The magnetization curve of the spin-1 XXZ bond-alternating chain with biquadratic exchange

Each cell n ∈ ℤ has spins aₙ and bₙ of length 1 (ħ = 1), and

H = H₀ − h Sᶻ_total, with H₀ = Σₙ [aˣₙbˣₙ + aʸₙbʸₙ − 0.5 aᶻₙbᶻₙ + 0.25 (bˣₙaˣₙ₊₁ + bʸₙaʸₙ₊₁) − 0.125 bᶻₙaᶻₙ₊₁ − (aₙ·bₙ)²].

Bound M, the ground state's Sᶻ per cell, for h ≥ 0.

Bounds on energies, M and h are rounded outwards (lower ones down, upper ones up). Widths come from the printed bounds.

Let e(h) be the ground-state energy per cell. At h = 1.6, the translates of

K = 0.5 (aˣ₁bˣ₁ + aʸ₁bʸ₁) + 0.5 (aˣ₂bˣ₂ + aʸ₂bʸ₂) − 0.25 aᶻ₁bᶻ₁ − 0.25 aᶻ₂bᶻ₂ + 0.25 (bˣ₁aˣ₂ + bʸ₁aʸ₂) − 0.125 bᶻ₁aᶻ₂ − 0.5 (a₁·b₁)² − 0.5 (a₂·b₂)² − 0.8 aᶻ₁ − 0.8 aᶻ₂ − 0.8 bᶻ₁ − 0.8 bᶻ₂

add up to H. The lowest sectors of K begin at −5.1112 for total Sᶻ = 0 (19 states), −4.537 for 1 (16), −4.938 for 2 (10), −4.341 for 3 (4) and −4.825 for 4 (1). So e(1.6) ≥ −5.112.

Below, L ≤ e comes in the same way from clusters of up to six spins, with the best added operator that cancels between translates. These are separate certificates, which are not printed, and L(1.6) = −5.10105 improves on the bound from K. A matrix-product state with ⟨H₀⟩ ≤ ε and magnetization m (both rounded safely) gives e ≤ U = ε − hm, rounded up. Reversing all spins shows that M ≥ 0 for h > 0. A ground state at h is a trial state at h′, so (h′ − h)M ≤ U(h) − L(h′), and the best h′ on each side gives the last column. A cluster certificate proves M = 2 for h > 1.739.

h | ε | m | U | L | proved M
0 | −5.10049 | 0 | −5.10049 | −5.10105 | within ±0.00035
0.2 | −5.10049 | 0 | −5.10049 | −5.10105 | 0 to 0.00040
0.4 | −5.10049 | 0 | −5.10049 | −5.10105 | 0 to 0.00047
0.6 | −5.10049 | 0 | −5.10049 | −5.10105 | 0 to 0.00056
0.8 | −5.10049 | 0 | −5.10049 | −5.10105 | 0 to 0.00070
1 | −5.10049 | 0 | −5.10049 | −5.10105 | 0 to 0.00094
1.2 | −5.10049 | 0 | −5.10049 | −5.10105 | 0 to 0.0014
1.4 | −5.10049 | 0 | −5.10049 | −5.10105 | 0 to 0.0028
1.6 | −5.10049 | 0 | −5.10049 | −5.10105 | 0 to 0.63
1.8 | −1.625 | 2 | −5.225 | −5.225 | 2

The trial energy −5.10049 exceeds L(1.6) by at most 0.00056, so M ≤ 0.00056/(1.6 − h) below 1.6. For 0 < h ≤ 1.2, this keeps M within 0 to 0.0014. The trial state at h = 0 has, averaged over n, ⟨aˣₙbˣₙ + aʸₙbʸₙ⟩ = −1.407, ⟨aᶻₙbᶻₙ⟩ = −0.541, ⟨bˣₙaˣₙ₊₁ + bʸₙaʸₙ₊₁⟩ = −0.084, ⟨bᶻₙaᶻₙ₊₁⟩ = 0.007 and ⟨(aₙ·bₙ)²⟩ = 3.942.

At h = 0.8, the rows 0 and 1.6 give (−5.10105 + 5.10049)/0.8 ≤ M ≤ (−5.10049 + 5.10105)/0.8. That interval depends on the cluster (a run of sites in the order a₁, b₁, a₂, …) as follows. The row a₁…b₂ beats the −5.112 of K on the same cluster, because K has only simple weights and no other added operator.

best of up to three clusters of each length, by the sum of both L | L(0) | L(1.6) | M(0.8) | width, as a part of saturation | time
a₁b₁a₂ | −5.112 | −5.119 | 0 to 0.024 | 1.2% | 0.08 s
a₁…b₂ | −5.111 | −5.111 | 0 to 0.014 | 0.70% | 0.2 s
a₁…a₃ | −5.10108 | −5.10108 | 0 to 0.00074 | 0.037% | 0.5 s
first table (up to 6 spins) | −5.10105 | −5.10105 | 0 to 0.00070 | 0.035% | 2 s

The rounded table can't prove an exactly flat plateau, but it limits how wide one can be. A state of magnetization M has ⟨H₀⟩ ≥ L + hM for every row of the first table. To be a ground state it must lie at or below every trial energy, which is possible only between the fields listed here for chosen values of M, and in any case not beyond the saturation bound 1.739.

M | ⟨H₀⟩ ≥ | lowest h | highest h
0 | −5.10105 | 0 | (−1.625 + 5.10105)/2 ≤ 1.74
1 | −3.425 | (−3.425 + 5.10049)/1 ≥ 1.67 | (−1.625 + 3.425)/(2 − 1) ≤ 1.80